Two electrons in a double well, in one dimension

Two electrons (ħ = m = 1) move in the continuum on the whole line, in the potential v(x) = −3/cosh²(x + 1) − 3/cosh²(x − 1). They have the softened Coulomb repulsion w(r) = 1/√(r² + 1). E is the lowest singlet, and E′ the lowest triplet.

Bounds, including those on v and orbital energies, are rounded outwards (lower ones down, upper ones up). Gaps come from the printed numbers.

Cutting the line at ±6 with Neumann conditions can only lower E, and v ≥ −0.001 outside. With one or two electrons out there, their repulsion dropped and the rest bounded as below, the energy is at least −2.631 − 0.001 = −2.632 or −2 × 0.001 = −0.002. So a lower bound for |x| < 6 holds on the whole line, up to −2.632.

Inside the cuts, orbitals 1 to 3 have energies of at least −2.631, −2.001, −0.839. Dropping w gives E ≥ −2 × 2.631 = −5.262.

A preliminary trial state gives E ≤ −4.55. Bazley's inequality w ≥ P[P(w + c)⁻¹P]⁻¹P − c holds for any projection P and shift c > 0. If P keeps the orbital products with energy under the cutoff −4.55 + c, all others stay at or above −4.55, and a finite matrix gives the bound. For the orbitals (1,1) alone, ⟨w⟩ ≈ 0.735 would become 1/0.8338 − 0.5 ≈ 0.699 at c = 0.5. The cutoff −4.05 keeps (1,1) and (1,2), where 1/(w + 0.5) ≈ [[0.834, 0], [0, 0.776]]. From unrounded entries and orbital energies, H becomes [[−4.5624, 0], [0, −3.8421]], which gives −4.563. The final trial state's main configurations in the first eight orbitals have these uncertified weights.
orbitals | energy | in that matrix's lowest state | in the final trial state
(1,1) | −2 × 2.631 = −5.262 | 1.0000 | 0.9780
(2,2) | −2 × 2.001 = −4.002 | left out | 0.0168
(1,3) | −2.631 − 0.839 = −3.470 | left out | 0.0049
all others | – | under 0.0005 | 0.0003

Rayleigh–Ritz with walls at ±6 gives upper bounds, and gaps are relative to w's effect, 0.707.
c | cutoff | Neumann states | lower | upper | gap | time
0.5 | −4.05 | 2 | −4.563 | −4.526 | 5.2% | 40 ms
2 | −2.55 | 7 | −4.5553 | −4.5539 | 0.20% | 40 ms
5 | 0.45 | 33 | −4.554886 | −4.554800 | 0.012% | 50 ms
10 | 5.45 | 98 | −4.5548646 | −4.5548576 | 0.00099% | 60 ms
So −4.5548646 ≤ E ≤ −4.5548576. Removing one electron leaves one electron in [−2.63084, −2.63083], costing 1.9240176 to 1.9240346.

The same method encloses the other state.
state | bound without w (inside the cuts) | main orbitals and weight | lower | upper | minus E
lowest triplet | −4.632 | (1,2), 99% | −4.1264743 | −4.1264668 | [0.4283833, 0.4283978]

Other repulsions give:
w | E | E′ − E
0.1/√(r² + 1) | [−5.18839, −5.18838] | [0.60897, 0.60899]
0.25/√(r² + 1) | [−5.07949, −5.07948] | [0.57680, 0.57682]
0.5/√(r² + 1) | [−4.90081, −4.90079] | [0.52488, 0.52492]
1.5/√(r² + 1) | [−4.22553, −4.22552] | [0.34306, 0.34308]